The 5fσ level of AlH¹³⁺ at R = 2.5 bohr

An electron in ℝ³ has H = −½Δ − 13/r_A − 1/r_B in atomic units, with A and B fixed 2.5 apart. In ξ = (r_A+r_B)/2.5 and η = (r_B−r_A)/2.5, 5fσ has axial angular momentum m = 0, one node in ξ and 3 nodes in η. We enclose the 5fσ eigenvalue E.

Bounds are rounded outwards (lower ones down, upper ones up). Gaps and percentages come from the printed numbers, unless stated otherwise.

At R = 0 the level is the 5f state of charge 14, at −98/25. 2sσ, 3pσ, 4dσ and 5fσ never cross, so at large R they end at −169/8 (n = 2 on A), −169/18 (n = 3 on A), −169/32 (n = 4 on A) and −169/50 (n = 5 on A), 5fσ with parabolic numbers n₁ = 1, n₂ = 3.

With E = −(8/25)p², 2r_Ar_B(H−E) splits into
X = −∂(ξ²−1)∂ + p²(ξ²−1) − 35ξ on ξ > 1 and Y = −∂(1−η²)∂ + p²(1−η²) − 30η on |η| < 1.
Let α be X's second eigenvalue, and β Y's fourth. Both grow with p, and they cancel at the p of 5fσ. So any p and λ with α ≥ λ ≥ −β prove E ≥ −(8/25)p², and the reverse inequalities prove the reverse.

For a lower bound take p = 3.52 and λ = −24.7, and put ν = 35/2p = 875/176 and x = 7.04(ξ−1). Expand in Laguerre functions, f = e^(−x/2) Σ cₖLₖ(x). X is the diagonal 14.08(k+1/2) − ν(ν−1) − 35, plus D†D with D = x d/dx + x/2 − 699/176. D†D is a sum of squares that link neighbouring k. Dropping the squares that reach k ≥ 4 can only lower X + 24.7. It leaves a diagonal tail ≥ 33.3 and this form, exact in the proof and rounded here:
−23.01c₀² − 8.925c₁² + 5.155c₂² + 19.23c₃² + (3.972c₀ + c₁)² + (2.972c₁ + 2c₂)² + (1.972c₂ + 3c₃)².
Gaussian elimination, here and below on the exact form, gives the pivots −7.23 (c₀), 3.09 (c₁), 1.60 (c₂), 6.34 (c₃). Each negative one counts an eigenvalue under λ, and with one negative pivot, α ≥ −24.7.

On series Σ (2l+1)uₗPₗ(η) of Legendre polynomials, Y − 24.7 has the form Σ [(2l+1)(l²+l−54.7)uₗ² + 30(l+1)(uₗ−uₗ₊₁)² + 12.3904(l+1)(l+2)(uₗ−uₗ₊₂)²/(2l+3)]. Dropping the squares that reach l ≥ 9 leaves a tail ≥ 35.3 and this symmetric 9×9 band matrix:
l | diagonal | to l+1 | to l+2 | pivot
0 | −16.44 | −30 | −8.260 | −16.4
1 | −53.23 | −60 | −14.87 | 1.51
2 | −64.00 | −90 | −21.24 | −1393
3 | −46.50 | −120 | −27.53 | 10.1
4 | 12.73 | −150 | −33.79 | −1232
5 | 125.9 | −180 | −40.03 | 220
6 | 304.9 | −210 | −46.26 | 178
7 | 509.5 | −240 | – | 177
8 | 580.4 | – | – | 52.5
With 3 negative pivots, β ≥ 24.7 and E ≥ −(8/25)(3.52)² ≥ −3.97.

For an upper bound keep every square, but set the coefficients with k ≥ 4 or l ≥ 9 to zero, which can only raise α and β. At p = 3.47, λ = −25 and ν = 1750/347, X + 25 gives
−23.45c₀² − 9.571c₁² + 4.309c₂² + 18.19c₃² + (4.043c₀ + c₁)² + (3.043c₁ + 2c₂)² + (2.043c₂ + 3c₃)² + (1.043c₃)²,
with pivots −7.10 (c₀), 2.99 (c₁), 0.102 (c₂), −342 (c₃), so α < −25. Y − 25 gives Σ [(2l+1)(l²+l−55)uₗ² + 30(l+1)(uₗ−uₗ₊₁)² + 12.0409(l+1)(l+2)(uₗ−uₗ₊₂)²/(2l+3)]:
l | diagonal | to l+1 | to l+2 | pivot
0 | −16.97 | −30 | −8.027 | −17.0
1 | −54.55 | −60 | −14.45 | −1.52
2 | −66.33 | −90 | −20.64 | 1314
3 | −49.79 | −120 | −26.76 | −3.00
4 | 8.480 | −150 | −32.84 | 4385
5 | 120.7 | −180 | −38.90 | 186
6 | 298.8 | −210 | −44.95 | 137
7 | 554.9 | −240 | – | 103
8 | 901.0 | – | – | −116
With 4 negative pivots, β < 25 and E < −3.85.

Keeping N Laguerre and L Legendre terms, and tuning p, gives these bounds on E. The spreads are the distances between the two bounds on α, and on β, at the true p.
N | L | α spread | β spread | lower | upper | gap/(−E) | time
0 | 0 | – | – | −26.7 | none | – | 6 ms
3 | 5 | 0.8 | 18 | −7.47 | −3.03 | 114% | 8 ms
3 | 7 | 0.8 | 3 | −4.22 | −3.68 | 14% | 7 ms
4 | 9 | 0.008 | 0.4 | −3.946 | −3.885 | 1.6% | 7 ms
4 | 11 | 0.008 | 0.005 | −3.8955 | −3.8936 | 0.049% | 7 ms
5 | 13 | 2×10⁻⁸ | 2×10⁻⁵ | −3.8940314 | −3.8940289 | 6.4×10⁻⁵% | 7 ms
5 | 15 | 2×10⁻⁸ | 2×10⁻⁸ | −3.8940290792 | −3.8940290739 | 1.4×10⁻⁷% | 8 ms
The first row, with no squares, solves 6p + 17.5/p − 306.25/p² = 53. With long cuts but one whole group of squares omitted, the bound is −12.2 without 30(1−η) (213% too low), −5.96 without p²(1−η²) (53% too low) and −4.89 without D†D (26% too low).

Uncertified, the eigenfunctions of X and Y for 5fσ have ⟨ξ⟩ = 1.543, ⟨ξ²⟩ = 2.632, ⟨η⟩ = −0.042 and ⟨η²⟩ = 0.307. So ⟨1/r_A⟩ = (4/5)(1.543 − 0.042)/(2.632 − 0.307) = 0.516, ⟨1/r_B⟩ = (4/5)(1.543 + 0.042)/(2.632 − 0.307) = 0.545. Their unrounded values give ⟨−½Δ⟩ = 3.36 and, by the virial theorem, dE/dR = 0.21.

Changing the number of η nodes from 3, cuts that reach a gap of 0.01% before rounding give:
level | ξ, η nodes | p | N | L | E
2sσ | 1, 0 | 8.2 | 3 | 11 | [−21.492, −21.490]
3pσ | 1, 1 | 5.5 | 3 | 12 | [−9.7768, −9.7765]
4dσ | 1, 2 | 4.2 | 4 | 12 | [−5.7161, −5.7160]
5fσ | 1, 3 | 3.5 | 5 | 12 | [−3.8941, −3.8940]
6gσ | 1, 4 | 3.0 | 5 | 12 | [−2.9323, −2.9321]